(s + p)⊗t₁ᵤ pseudo-Jahn–Teller model: lowest level of a sector

A level |s⟩ (σz = −1) and three degenerate levels |i⟩ (σz = +1) are mixed by three degenerate vibrations aᵢ. Their number of quanta, N = Σaᵢ†aᵢ, has no cut-off, and in units of one quantum
H = N + 0.25σz + 0.6Σᵢ(|s⟩⟨i| + |i⟩⟨s|)(aᵢ + aᵢ†).
Enclose the lowest energy E among the states that H connects to |s⟩ with no quanta.

Bounds are rounded outwards (lower ones down, upper ones up). Gaps, misses and percentage errors come from the printed numbers.

Rotations and reflections leave one state for each N: (Σaᵢ†²)ʲ on the starting state for N = 2j, and Σaᵢ†|i⟩⟨s| on that for N = 2j+1. Raising an |s⟩ state gives Σaᵢaᵢ† = N + 3 as the squared norm, and lowering it gives N. In this chain d(n) = ⟨n|H|n⟩ and β(n) = ⟨n−1|H|n⟩², counting sites from 0.
d(2j) = 2j − 0.25, β(2j) = 0.36(2j).
d(2j+1) = (2j+1) + 0.25 = 2j + 1.25, β(2j+1) = 0.36(2j+3).
Thus d = −0.25, 1.25, 1.75, 3.25, 3.75, 5.25, 5.75, 7.25, … and β = 0, 1.08, 0.72, 1.8, 1.44, 2.52, 2.16, 3.24, ….

For any weight q > 0, a link can lower the energy by at most qψ(n)² + (β/q)ψ(n−1)², by a completed square. So H ≥ diag R, with R(n) = d(n) − q(n) − β(n+1)/q(n+1) and q(0) = 0. The weights q(2j) = 2j and q(2j+1) = 0.6(2j+3) give
R(2j) = 2j − 0.25 − 2j − 0.6 = −0.85,
R(2j+1) = 2j + 1.25 − 0.6(2j+3) − 0.36 = 0.8j − 0.91.
So R = −0.85, −0.91, −0.85, −0.11, −0.85, … and E ≥ R(1) = −0.91.

Now keep sites 0 to 4 exact. For the tail, q(2j) = 0.64(2j) and q(2j+1) = 0.64(2j+3) give
R(2j) = 2j − 0.25 − 0.64(2j) − 0.5625 = 0.72j − 0.8125,
R(2j+1) = 2j + 1.25 − 0.64(2j+3) − 0.5625 = 0.72j − 1.2325.
Beyond site 4, R(n) ≥ R(5) = 0.2075 ≥ x = −0.861, so there the pivots of H − x, eliminated inwards by p(n) = d(n) − x − β(n+1)/p(n+1), are at least q(n). From q(5) = 4.48, rounding down:
p(4): 4.611 − 2.52/4.48 → 4.048
p(3): 4.111 − 1.44/4.048 → 3.755
p(2): 2.611 − 1.8/3.755 → 2.131
p(1): 2.111 − 0.72/2.131 → 1.773
p(0): 0.611 − 1.08/1.773 → 0.001
All are positive, so E ≥ −0.861. The state ψ = (50, −29, 12, −4, 1) has Σψ² = 3502 and Σdψ² = −625 + 1051.25 + 252 + 52 + 3.75 = 734, and the links subtract 2(1450√1.08 + 348√0.72 + 48√1.8 + 4√1.44) ≥ 3742.7, so ⟨H⟩ ≤ (734 − 3742.7)/3502 ≤ −0.859.

The coupling lowers the level by S = d(0) − E ≈ 0.610. Each row is a separate certificate, whose pivots keep more digits than the worked ones.
last site kept | lower (pivots) | upper (chain cut there) | gap/S | time
1 | −0.93 | −0.78 | 0.25 | 3 ms
2 | −0.863 | −0.844 | 0.031 | 4 ms
3 | −0.8608 | −0.8580 | 0.0046 | 4 ms
4 | −0.85962 | −0.85940 | 3.6e-4 | 3 ms
6 | −0.85956426 | −0.85956331 | 1.6e-6 | 3 ms
7 | −0.859564014 | −0.859563961 | 8.7e-8 | 3 ms

The bound −0.91 misses by 8.3% of S, of which 97.2% is ⟨R⟩ − R(1) and 2.8% the dropped squares. Uncertified, ⟨N⟩ ≈ 0.339 and ⟨σz⟩ ≈ −0.501.

Second-order perturbation theory about site 0 gives −0.25 − 1.08/1.5 ≈ −0.970, which is too low by 18% of S. Fourth order adds (1.08/1.5²)(1.08/1.5 − 0.72/2) ≈ 0.173, and the sum, −0.797, is too high by 10% of S.

With the couplings scaled by λ, new round weights, and the miss and S taken from each row's upper bound:
λ | bound from the least R | E | its miss/S
0.25 | −0.295000 | [−0.294350, −0.294349] | 1.5%
0.5 | −0.43000 | [−0.42061, −0.42060] | 5.5%
1.5 | −1.5460 | [−1.4730, −1.4729] | 6.0%
2 | −2.440 | [−2.225, −2.224] | 11%
3 | −4.390 | [−4.151, −4.150] | 6.2%